Ground state of 3 logarithmic charges on the real line beside 1 fixed charge

3 classical unit charges move on the real line, with the pair energy −ln|x − x′|. Each also has the energy U(x) = x²/2 − 3x − 5 ln|x|, from a displaced harmonic trap and a charge 5 fixed at 0. Find the lowest energy E₀, and how many charges lie on each side of 0.

Bounds, including the cost of any other n, are rounded outwards (lower ones down, upper ones up). Gaps come from the printed bounds.

With the order fixed, and the number n of charges left of 0, every term is convex, so the energy lies above its tangent plane and a stationary point is that sector's minimum. Following Stieltjes, let y = Π(x − x_i). The force on x_i from the other mobile charges is y″/(2y′), and must equal U′ = x − 3 − 5/x. So xy″ + (−2x² + 6x + 10)y′ vanishes at all 3 zeros of y, and is a multiple of y. The leading power fixes the factor as −6x + λ, with λ still free.

Moving −6xy to the left leaves a tridiagonal eigenvalue problem for λ:
1 ↦ 6x
x ↦ 4x² + 6x + 10
x² ↦ 2x³ + 12x² + 22x
x³ ↦ 18x³ + 36x²
The leading minors of λ minus this matrix, by the three-term recursion, are
λ
λ² − 6λ − 60
λ³ − 18λ² − 76λ + 720
λ⁴ − 36λ³ + 176λ² + 2520λ − 8640

The last has 4 real roots. Each gives a y with a different n, as isolating its zeros in interval arithmetic shows, so every sector is covered. Σx and E use the unrounded zeros.
λ | Σx | zeros | n | E, at least
−7.408 | 12.704 | 3.166, 4.221, 5.317 | 0 | −32.284950
3.143 | 7.428 | −1.277, 3.733, 4.972 | 1 | −21.6266
14.276 | 1.862 | −1.648, −0.957, 4.467 | 2 | −6.6867
25.989 | −3.995 | −1.943, −1.286, −0.765 | 3 | 12.6579
Each sector attains its E, so −32.284950 ≤ E₀ ≤ −32.284949, with n = 0. Any other n costs at least 10 more. For n = 0, y ≈ x³ − 12.70x² + 52.64x − 71.06.

Cluster bounds, for comparison. Averaging over all subsets of m charges, E is 6/(m(m − 1)) times the mean energy of a subset in the weaker field tU, with t = (m − 1)/2. The same equation gives a subset's minimum. The last column is the gap per pair, relative to the unit coupling.
m | t | best positions | minimum | factor | lower bound | gap
2 | 1/2 | 3.354, 5.114 | −11.02207 | 3 | −33.067 | 26%